How many s, p, d, f and g electrons does Bi²⁸⁺ have?

The bismuth ion Bi²⁸⁺ has 55 electrons and a fixed nucleus, with H = Σᵢ(−½∇ᵢ² − 83/rᵢ) + W (continuum, nonrelativistic, atomic units), where W sums 1/rᵢⱼ over 1485 pairs. Let n count the electrons with orbital angular momentum l. Bound ⟨n⟩ in an exact ground state, of energy E.

Bounds are rounded outwards (lower ones down, upper ones up). The gap and percentages come from the printed numbers.

The Hartree–Fock determinant [Kr] 4d¹⁰ 4f⁹ ⁶H° gives E ≤ −19733. So for any number t, a lower bound L on H + tn gives, in the ground state, t⟨n⟩ ≥ L − E ≥ L + 19733. Smearing the 55 electrons to Gaussians of width s lowers their repulsion, and their difference from a screening charge (charges q shaped like exp(−r²/a²)) has a positive Coulomb energy. Dropping that square gives Onsager's inequality W ≥ Σᵢu(rᵢ) − D, with u(r) = maxₛ[Σq erf(r/√(a² + s²))/r − 1/(√(2π)s)] and D = ΣΣqq′/√(π(a² + a′²)). That leaves independent electrons, whose lowest levels we add up. At t = 0, (q, a) = (1.6, 0.017), (6.3, 0.05), (15.4, 0.13), (31.3, 0.33) gives D ≤ 5873.49 (the unrounded sum of self-energies near 60.1, 317, 728, 1184 and cross terms near 215, 212, 171, 786, 667, 1533). At a few radii, with one term for each Gaussian and the smeared electron's self-energy last, adding the terms as rounded:

r | best s | u(r) | screened charge 83 − ru
0.01 | 0.012 | 81 + 137 + 133 + 107 − 33 = 425 | 78.8
0.02 | 0.015 | 63 + 130 + 132 + 107 − 27 = 405 | 74.9
0.05 | 0.024 | 31.5 + 100.5 + 125.4 + 105.9 − 16.6 = 346.7 | 65.7
0.1 | 0.038 | 16.0 + 61.5 + 108.4 + 103.2 − 10.5 = 278.6 | 55.1
0.2 | 0.064 | 8.0 + 31.5 + 73.1 + 93.9 − 6.2 = 200.3 | 42.9
0.5 | 0.15 | 3.20 + 12.60 + 30.79 + 59.40 − 2.66 = 103.33 | 31.3
1 | 0.39 | 1.60 + 6.30 + 15.39 + 31.12 − 1.02 = 53.39 | 29.6

Lower bounds on the filled levels of −½∇² − 83/r + u are 1s² −3036.97, 2s² −546.03, 2p⁶ −528.89, 3s² −157.66, 3p⁶ −149.28, 3d¹⁰ −133.32, 4s² −59.73, 4p⁶ −55.90, 4d¹⁰ −48.73, 4f⁹ −39.00, so E ≥ −14176.70 − 5873.49 ≥ −20051. That gap, 318 or 1.6% of the upper bound's size, gets divided by t, so t can't be small, while a large t distorts the atom.

The term tn shifts every level of one l by t, so t > 0 bounds the count from below and t < 0 from above. Each time the screening is refitted and the levels are refilled. An l that the determinant leaves empty is only lowered. The table has the best t tried from a round series, and, if that gives information, a smaller and a larger one.

l | t | L | count
s | 200 | −18970 | ≥ 3.8
s | 500 | −17770 | ≥ 3.9
s | 1000 | −16726 | ≥ 3.0
s | −20 | −20233 | ≤ 25.0
s | −50 | −20660 | ≤ 18.6
s | −100 | −21939 | ≤ 22.1
p | 50 | −19341 | ≥ 7.8
p | 100 | −18741 | ≥ 9.9
p | 200 | −17970 | ≥ 8.8
p | −20 | −20461 | ≤ 36.4
p | −50 | −21295 | ≤ 31.3
p | −100 | −23190 | ≤ 34.6
d | 50 | −19402 | ≥ 6.6
d | 100 | −18902 | ≥ 8.3
d | 200 | −18651 | ≥ 5.4
d | −20 | −20491 | ≤ 37.9
d | −50 | −21390 | ≤ 33.2
d | −100 | −23232 | ≤ 35.0
f | 5000 | −19940 | ≥ −0.1 (no information)
f | −15 | −20212 | ≤ 32.0
f | −30 | −20433 | ≤ 23.4
f | −70 | −21445 | ≤ 24.5
g | −15 | −20051 | ≤ 21.2
g | −30 | −20111 | ≤ 12.6
g | −70 | −20898 | ≤ 16.7

With the p levels raised by 100, (q, a) = (1.8, 0.018), (6.5, 0.053), (16.9, 0.14), (29.4, 0.34) gives D ≤ 5851.77 and, per electron, the lower bounds 1s² −3039.48, 2s² −547.04, 2p⁶ −430.19, 3s² −157.77, 3d¹⁰ −133.48, 4s² −59.92, 3p⁶ −49.42, 4d¹⁰ −48.92, 4f¹⁴ −39.11, 5s −30.73, so H + tn ≥ −12888.35 − 5851.77 ≥ −18741. Compared with t = 0, the filling has 5 more in 4f and 1 more in 5s, with 6 fewer in 4p. Hence the p count is ≥ (−18741 + 19733)/100 ≥ 9.9.

With the d levels raised by 100, (q, a) = (2.1, 0.019), (7.1, 0.057), (21.1, 0.16), (24.2, 0.4) gives D ≤ 5685.62 and, per electron, the lower bounds 1s² −3042.42, 2s² −551.04, 2p⁶ −534.16, 3s² −161.28, 3p⁶ −152.96, 4s² −62.29, 4p⁶ −58.48, 4f¹⁴ −41.69, 3d¹⁰ −37.19, 5s² −31.59, 5p³ −29.88, so H + tn ≥ −13216.04 − 5685.62 ≥ −18902. Compared with t = 0, the filling has 5 more in 4f, 2 more in 5s and 3 more in 5p, with 10 fewer in 4d. Hence the d count is ≥ (−18902 + 19733)/100 ≥ 8.3.

With the g levels lowered by 30, (q, a) = (2, 0.019), (6.9, 0.057), (17.8, 0.14), (27.6, 0.42) gives D ≤ 5411.26 and, per electron, the lower bounds 1s² −3049.92, 2s² −557.31, 2p⁶ −540.37, 3s² −168.10, 3p⁶ −159.82, 3d¹⁰ −144.00, 4s² −65.89, 4p⁶ −62.11, 4d¹⁰ −55.13, 5g⁹ −50.24, so H + tn ≥ −14699.70 − 5411.26 ≥ −20111. Compared with t = 0, the filling has 9 more in 5g, with 9 fewer in 4f. Hence the g count is ≤ (−20111 + 19733)/(−30) ≤ 12.6.

Taking the best rows, and that each count lies between 0 and 55:

l | determinant | certified
s | 2 + 2 + 2 + 2 | 3.9 to 18.6
p | 6 + 6 + 6 | 9.9 to 31.3
d | 10 + 10 | 8.3 to 33.2
f | 9 | 0.0 to 23.4
g | 0 | 0.0 to 12.6

The lower bounds account for 22.1 of the 55 electrons, or 40%. The table shows a positive mean count for s, p and d, and leaves that open for f and g.